What does it cost to align the spins of Cr¹⁶⁺?

Cr¹⁶⁺ (oxygen-like chromium) has 8 electrons and a fixed nucleus, with H = Σᵢ(−½∇ᵢ² − 24/rᵢ) + W (continuum, nonrelativistic, atomic units), where W sums 1/rᵢⱼ over 28 pairs. Bound the lowest energy E(S) at total spin S = 0, 1, 2, 3 and 4, and compare it with the ground state's, E₀.

Bounds, including those on the percentage cost of full polarization, are rounded outwards (lower ones down, upper ones up). Gaps and percentages come from the printed numbers.

The Hartree–Fock determinant 1s² 2s² 2p⁴ ³P gives E₀ ≤ −879.9. A multiplet of spin S or more has a component with 4 + S electrons up and 4 − S down, which fill levels separately. Without W, shell n holds n² of each at −288/n²:

S | up, by shell | down, by shell | Σ 1/(2n²) | E(S) ≥
0 | 1 + 3 | 1 + 3 | 7/4 | −1008.0
1 | 1 + 4 | 1 + 2 | 7/4 | −1008.0
2 | 1 + 4 + 1 | 1 + 1 | 121/72 | −968.0
3 | 1 + 4 + 2 | 1 | 29/18 | −928.0
4 | 1 + 4 + 3 | 0 | 7/6 | −672.0

This already excludes S = 4 for the ground state. Smearing the 8 electrons to Gaussians of width s lowers their repulsion, and their difference from a screening charge (charges q shaped like exp(−r²/a²)) has a positive Coulomb energy. Dropping that square gives Onsager's inequality W ≥ Σᵢu(rᵢ) − D, with u(r) = maxₛ[Σq erf(r/√(a² + s²))/r − 1/(√(2π)s)] and D = ΣΣqq′/√(π(a² + a′²)). That leaves independent electrons, whose lowest levels we add up. In −½∇² − 24/r + u with no condition on the spin, (q, a) = (1.51, 0.062), (2.75, 0.16), (3.71, 0.3) gives D ≤ 133.64 and, per electron, the lower bounds 1s² −247.15, 2s² −47.80, 2p⁴ −45.18, so E₀ ≥ −770.62 − 133.64 ≥ −904.3.

Refitting the screening for each S, and taking a determinant of that spin, brackets each excitation energy:

S | determinant | E(S) ≤ | E(S) ≥ | E(S) − E₀
0 | 1s² 2s² 2p⁴ | −879.4 | −904.3 | 0 to 24.9
1 | 1s² 2s² 2p⁴ | −879.9 | −904.3 | 0 to 24.4
2 | 1s² 2s² 2p³ 3s | −855.3 | −877.3 | 2.6 to 49.0
3 | 1s² 2s 2p³ 3s 3p | −826.7 | −846.2 | 33.7 to 77.6
4 | 1s 2s 2p³ 3s 3p² | −597.7 | −609.0 | 270.9 to 306.6

Here are the certificates for four of these rows. For S = 1, (q, a) = (1.51, 0.062), (2.75, 0.16), (3.71, 0.3) and D ≤ 133.64 (the unrounded sum of self-energies near 14.7, 18.9, 18.3 and cross terms near 27.3, 20.6, 33.9). For S = 2, (q, a) = (1.75, 0.066), (3.91, 0.2), (2.28, 0.48) and D ≤ 118.63 (the unrounded sum of self-energies near 18.5, 30.5, 4.32 and cross terms near 36.7, 9.29, 19.3). For S = 3, (q, a) = (1.81, 0.068), (3.41, 0.2), (2.72, 0.56) and D ≤ 108.11 (the unrounded sum of self-energies near 19.2, 23.2, 5.27 and cross terms near 33.0, 9.85, 17.6). For S = 4, (q, a) = (1.27, 0.093), (3.31, 0.22), (3.39, 0.6) and D ≤ 82.11 (the unrounded sum of self-energies near 6.92, 19.9, 7.64 and cross terms near 19.9, 8.00, 19.8). Lower bounds on the filled levels:

subshell | S = 1 | S = 2 | S = 3 | S = 4
1s | 1↑ 1↓ −247.15 | 1↑ 1↓ −250.00 | 1↑ 1↓ −252.08 | 1↑ −260.56
2s | 1↑ 1↓ −47.80 | 1↑ 1↓ −49.30 | 1↑ −50.48 | 1↑ −52.88
2p | 3↑ 1↓ −45.18 | 3↑ −46.91 | 3↑ −48.25 | 3↑ −51.26
3s | empty | 1↑ −19.32 | 1↑ −19.69 | 1↑ −20.32
3p | empty | empty | 1↑ −18.92 | 2↑ −19.66

So E(1) ≥ −770.62 − 133.64 ≥ −904.3, E(2) ≥ −758.65 − 118.63 ≥ −877.3, E(3) ≥ −738.00 − 108.11 ≥ −846.2 and E(4) ≥ −526.86 − 82.11 ≥ −609.0. As −877.3 > −879.9, every ground state of Cr¹⁶⁺ has S ≤ 1. Between neighbouring rows the bounds prove E(1) < E(2), E(2) < E(3) and E(3) < E(4).

Each gap, split by evaluating the steps in the determinant, against its exchange energy X (uncertified):

S | gap | smearing loss | dropped square | the rest | X | gap/X
0 | 24.9 | 12.2 | 12.3 | 0.4 | 30.6 | 0.81
1 | 24.4 | 11.8 | 12.2 | 0.4 | 31.0 | 0.79
2 | 22.0 | 10.7 | 11.0 | 0.3 | 29.5 | 0.75
3 | 19.5 | 9.4 | 9.8 | 0.3 | 29.0 | 0.67
4 | 11.3 | 4.5 | 6.6 | 0.2 | 23.9 | 0.47

From S = 0 to 4 the antiparallel pairs, which no Fermi hole keeps apart, go from 16 to 0, and the smearing loss from 40% to 19% of X. Full polarization costs between 30.7% and 34.0% of the total binding energy.